Two-dimensional LiH³⁺ at a bond length of 0.2 in a trap: a short moment bootstrap, with its complete proof

An electron moves in the xz plane around two fixed nuclei on the z axis: A, of charge 3, at z = −0.1, and B, of charge 1, at z = 0.1. Its distances are a from A, b from B and r from the origin. A harmonic trap of frequency 25 is centred on the origin. E is the ground-state energy. In atomic units, without the constant Coulomb energy between A and B,
  H = −∇²/2 + V, with V = −3/a − 1/b + 625r²/2.
A large variational calculation gives E ≈ −14.4771 (computed). The task is to bound E from below without a basis set, by a proof that can be checked by hand.

Use the elliptic coordinates λ = 5(a + b) and μ = 5(a − b), and let p = λ² − μ², so that λ ≥ 1, −1 ≤ μ ≤ 1 and V = 25(−1 + λ² + μ²)/8 − 40λ/p + 20μ/p. The lowest state is unique and has no nodes, so it is a function of λ and μ. With Δ = ∇²,
  |∇λ|² = 100(λ² − 1)/p, |∇μ|² = 100(1 − μ²)/p, ∇λ·∇μ = 0, Δλ = 100λ/p, Δμ = −100μ/p.

Let ψ be the lowest state, ⟨X⟩ the mean of X with weight |ψ|², and g = ∇ ln ψ. For any function f, ⟨f(H − E)⟩ = 0, which after integrating by parts reads
  ⟨f|g|²/2 + f(V − E) − Δf/4⟩ = 0.
For any vector field Y, integrating by parts gives
  ⟨Y·g + div Y/2⟩ = 0,
where div(h∇v) = ∇h·∇v + hΔv. Here Y and ∇f must stay bounded near the charges, have no jumps, and grow at most like a power, so that no boundary term is left. The bootstrap keeps a few of these identities, forgets that they come from a wave function, and allows any probability distribution of the configuration and of g that satisfies them. The bound is the lowest energy of any allowed distribution. An identity that this distribution already satisfies can't improve it alone. One that it violates may not either, if other distributions tie with it. To prove a bound, add the identities with multipliers, so that f and Y become sums. Completing the square in g gives
  ⟨f(V − E) − Δf/4 + div Y/2 − |Y|²/(2f)⟩ ≤ 0, provided that f ≥ 0.
So if the function in these brackets is nowhere negative with E₀ in place of E, then (E − E₀)⟨f⟩ ≥ 0, and E ≥ E₀. “Proved” means that this was verified rigorously for all configurations by Bernstein subdivision. Proved bounds are rounded outwards. Limits are for ε → 0⁺, and a vanishing probability can still add to a mean that is large there. The distributions are rounded, so they meet even the kept identities only to within about 3% of their terms.

Each round scans a list of 18 simple identities for single additions, taking each f with its matching Y. It also looks for groups, by adding all the identities up to some degree and, if they gain, dropping the least useful in turn. It sets aside additions that gain too little, are numerically doubtful, or would bring more than 6 new identities or 10 in all. Of the rest it keeps the one with the largest estimate of ln(old gap/new gap)/(n + 1), even if another has a better bound. Here n is the number of identities added, and the gap is to the computed E. Any other additions shown are picked afterwards, and only if their bounds are worse and don't nearly tie. The tests on the distributions also come afterwards, and play no part in the choice.

Start with (1) and (2):
  (1) f = 1: ⟨|g|²⟩/2 + 25⟨−1 + λ² + μ²⟩/8 − 40⟨λ/p⟩ + 20⟨μ/p⟩ − E = 0.
  (2) Y = ∇λ: ⟨∇λ·g⟩ + 50⟨λ/p⟩ = 0.
With f = 1 and Y = 1.2∇λ, E ≥ −59 is proved.
The allowed distribution with the lowest energy is about this one (computed), which no wave function has:
  probability 1 at λ = 1.23, μ = −1 (on the axis, 0.023 from A), with g = −1.2∇λ

Round 1. Some of the candidate identities, tested on this distribution with E = −59:
  (3) Y = λ∇μ: ⟨λ∇μ·g⟩ − 50⟨λμ/p⟩ = 0.
    Here the left side is 0 + 120 ≈ 120.
  (4) Y = λ∇λ: ⟨λ∇λ·g⟩ + 100⟨λ²/p⟩ − 50⟨1/p⟩ = 0.
    Here the left side is −148 + 295 − 97 ≈ 50.
  (5) Y = ∇μ: ⟨∇μ·g⟩ − 50⟨μ/p⟩ = 0.
    Here the left side is 0 + 97.5 ≈ 97.5.
  (6) Y = μ∇μ: ⟨μ∇μ·g⟩ + 50⟨1/p⟩ − 100⟨μ²/p⟩ = 0.
    Here the left side is 0 + 97 − 195 ≈ −98.
Adding identities to those kept so far would give (computed):
  (3): E ≥ −29.9
  (4): E ≥ −55.8
  (4), (5) and (6): E ≥ −15.2
  (6): E ≥ −28.1
  (5): E ≥ −26.3
Keep (4), (5) and (6). Leaving one of them out would give, for example (computed):
  (5) and (6) alone: E ≥ −20.2
  (4) and (5) alone: E ≥ −20.0
With none left out, the optimum is near f = 1 and Y = (0.581 + 0.153λ)∇λ + (0.4 − 0.066μ)∇μ.
The search goes on, and adds identities in two more rounds. A short proof is then sought for each round in turn, from the last back, and this is the latest round that gives one. The best bound proved along the way, by Bernstein subdivision, is E ≥ −14.82, with f = 1 − 0.016λ + 0.0055λ² and Y = (0.6005 + 0.1085λ + 0.018λ²)∇λ + (0.3957 − 0.0622μ)∇μ.

No short proof is found for E₀ = −15.3, so settle for E₀ = −15.5. Try larger and larger scales for the multipliers, rounding them to whole numbers one at a time and optimizing the rest again. The shortest proof found has f = 60 and Y = (35 + 9λ)∇λ + (24 − 4μ)∇μ. Then
  Δf = 0
  div Y = −100(13 − 35λ + 24μ − 18λ² − 8μ²)/p
  |Y|² = 100(35 + 9λ)²(λ² − 1)/p + 100(1 − μ²)(24 − 4μ)²/p
  U = f(V − E₀) − Δf/4 + div Y/2 = 2.5(3p(99 + 25λ² + 25μ²) − 20(13 + 13λ − 18λ² − 8μ²))/p
No term of f is negative, so it remains to show that 2fU ≥ |Y|². Multiply by D = λ² − μ², which is positive:
  2DU = −1300 − 1300λ + 3285λ² − 685μ² + 375λ⁴ − 375μ⁴
  D|Y|² = −64900 − 63000λ − 19200μ + 114400λ² − 56000μ² + 63000λ³ + 19200μ³ + 8100λ⁴ − 1600μ⁴
  N = D(2fU − |Y|²) = −13100 − 15000λ + 19200μ + 82700λ² + 14900μ² − 63000λ³ − 19200μ³ + 14400λ⁴ − 20900μ⁴
Put λ = 1 + w and μ = 2v − 1, with 0 ≤ v ≤ 1 and w ≥ 0. Then
  N = 30800v + 19000w − 211600v² − 19900w² + 515200v³ − 5400w³ − 334400v⁴ + 14400w⁴
    = 30500v(1 − 3v)²(1 − v) + 50w(1 − w)²(319 + 240w) + 100v(1 − v)(3 + 22v + 599v²) + 3050w + 2650w³ + 2400w⁴
In the final forms, every term is a product of squares and of factors that are nonnegative in the allowed ranges, so N ≥ 0 everywhere, and E ≥ −15.5.